Contact forces on a line: energy bounds for AAABC with masses 3 : 1 : 6

Particles on a continuous line, at zero total momentum, have H = Σpᵢ²/2mᵢ − Σgᵢⱼ δ(xᵢ − xⱼ), with ħ = 1, masses m_A = 3, m_B = 1 and m_C = 6, and couplings g_AA = 2, g_AB = 3, g_AC = 4 and g_BC = 2. Like particles are bosons. Bound the bottom E of the spectrum of AAABC, and test its stability.

Bounds given as decimals are rounded outwards (lower ones down, upper ones up), and decimal values of ε down. Percentages come from the printed numbers.

Pairs. If the kinetic energy is shared out as Σaᵢⱼpᵢⱼ², with pᵢⱼ conjugate to xᵢ − xⱼ, each attractive pair contributes at least −g²/4a. With μ the reduced mass, the naive a = 1/(8μ) drops the pairs' overall motion, and Hall and Post's a = (mᵢ + mⱼ)/(2μΣm) does not. Their optimized version also mixes spectators' momenta into each pᵢⱼ (particles are numbered alphabetically). Percentages are gaps to the best upper bound, relative to its size.
The attractive pairs AA, AB, AC and BC get a = (1/12, 1/6, 1/16, 7/48) and E ≥ 3 × (−12) + 3 × (−27/2) + 3 × (−64) − 48/7 = −3855/14 (128%), or a = (1/8, 1/6, 9/64, 49/192) and E ≥ 3 × (−8) + 3 × (−27/2) + 3 × (−256/9) − 192/49 ≥ −153.8 (27%). With p₁₂ = (p₁ − p₂)/2, p₁₄ = (p₁ − p₄)/2 + (11/42)(p₂ + p₃) + (2/7)p₅, p₁₅ = (p₁ − p₅)/2 − (3/14)(p₂ + p₃) − (1/7)p₄ and p₄₅ = (p₄ − p₅)/2 − (7/19)(p₁ + p₂ + p₃), the shares can be a = (0.09549, 0.2053, 0.1634, 0.1404), rounded down, and E ≥ −144.9 (20%).

Orderings. Cut space into the orderings of the particles, and split each contact's g into shares y and y′ for the two orderings that meet there. In one ordering, give the particles numbers u that step up by y from left to right. Completing the squares |∂ᵢΨ + 2mᵢuᵢΨ|², with Σmu shifted to 0, absorbs those shares and leaves the energy ε = −2[Σmu² − (Σmu)²/Σm], so E ≥ min ε. One choice is y = g/2. Another is Barta's, 2mᵢuᵢ = −∂ᵢ ln ψ for ψ = exp(−Σκᵢⱼ|xᵢ − xⱼ|) with κ = μg, and then ε is ψ's local energy. Mirror images are counted together.
Here κ = 3 (AA), 9/4 (AB), 8 (AC) and 12/7 (BC).
ordering | ε for y = g/2 | 2mu from ψ | its ε
AAABC | −3279/32 | −65/4, −41/4, −17/4, 141/28, 180/7 | −2117/16
AAACB | −183/2 | −65/4, −41/4, −17/4, 156/7, 237/28 | −141.8
AABAC | −6039/32 | −65/4, −41/4, 15/28, 1/4, 180/7 | −116.8
AABCA | −927/8 | −65/4, −41/4, 15/28, 68/7, 65/4 | −113.6
AACAB | −3927/32 | −65/4, −41/4, 44/7, 47/4, 237/28 | −5935/48
AACBA | −3591/32 | −65/4, −41/4, 44/7, 111/28, 65/4 | −116.7
ABAAC | −5079/32 | −65/4, −111/28, −23/4, 1/4, 180/7 | −112.5
ABACA | −5751/32 | −65/4, −111/28, −23/4, 68/7, 65/4 | −109.3
ACAAB | −3831/32 | −65/4, −68/7, 23/4, 47/4, 237/28 | −116.3
BAAAC | −3279/32 | −237/28, −47/4, −23/4, 1/4, 180/7 | −119.5
Halving is limited by AABAC, where u = (0, 1, 5/2, 4, 6) and E ≥ −2[1093/4 − (107/2)²/16] = −6039/32 (56%). Barta's choice is limited by AAACB, and gives E ≥ −141.8 (17%).

Best shares. Maximizing min ε, with y + y′ ≥ g at each contact, is a convex problem, whose solution is rounded here. The last column compares its multipliers with the orderings' probabilities in the best one-term trial state shown below, each rounded so that they add up to 1.
ordering | y | ε | probability
AAABC | 1, 1, 2.754, −0.042 | −120.9 | 0.041 / 0.039
AAACB | 1, 1, 2.302, 2.042 | −120.9 | 0.137 / 0.118
AABAC | 1, 1.703, 0.246, 1.979 | −121.0 | 0.045 / 0.046
AABCA | 1, 1.906, 0.674, 2.021 | −120.9 | 0.068 / 0.072
AACAB | 1, 2.081, 1.698, 1.933 | −120.9 | 0.186 / 0.179
AACBA | 1, 2.199, 1.326, 1.067 | −121.0 | 0.088 / 0.093
ABAAC | 0.729, 1.297, 1, 2.04 | −120.9 | 0.056 / 0.060
ABACA | 0.871, 1.094, 1.801, 1.96 | −120.9 | 0.086 / 0.095
ACAAB | 1.871, 1.919, 1, 2.129 | −120.9 | 0.179 / 0.183
BAAAC | 2.271, 1, 1, 2.129 | −120.9 | 0.114 / 0.115
So E ≥ −121.0, and with six decimals in y, E ≥ −120.87 (0.11%, 0.09 s).

Upper bounds. The state exp(−Σ c × gap between neighbours) is continuous if each rate c depends only on the two groups that the gap separates, and an ordering then has weight Π1/c, as does its mirror image.
Barta's ψ has c = 65/4 (A|AABC), 237/28 (B|AAAC), 180/7 (C|AAAB), 53/2 (AA|ABC), 283/14 (AB|AAC), 727/28 (AC|AAB) and 123/4 (BC|AAA), and the weighted mean of its unrounded ε gives E ≤ −120.5. A sum of six such terms gives −120.74 (10 s).

Result. The same method bounds the fragments, whose energies are the break-up thresholds. For the whole cluster, −120.87 ≤ E ≤ −120.74. The thresholds obey E(AAAC) ≥ −85.38, E(AABC) ≥ −63.91, E(AAC) + E(AB) ≥ −46.84 and E(AAAB) ≥ −32.64, and the rest are no lower than the last, so AAABC is stable by at least 35.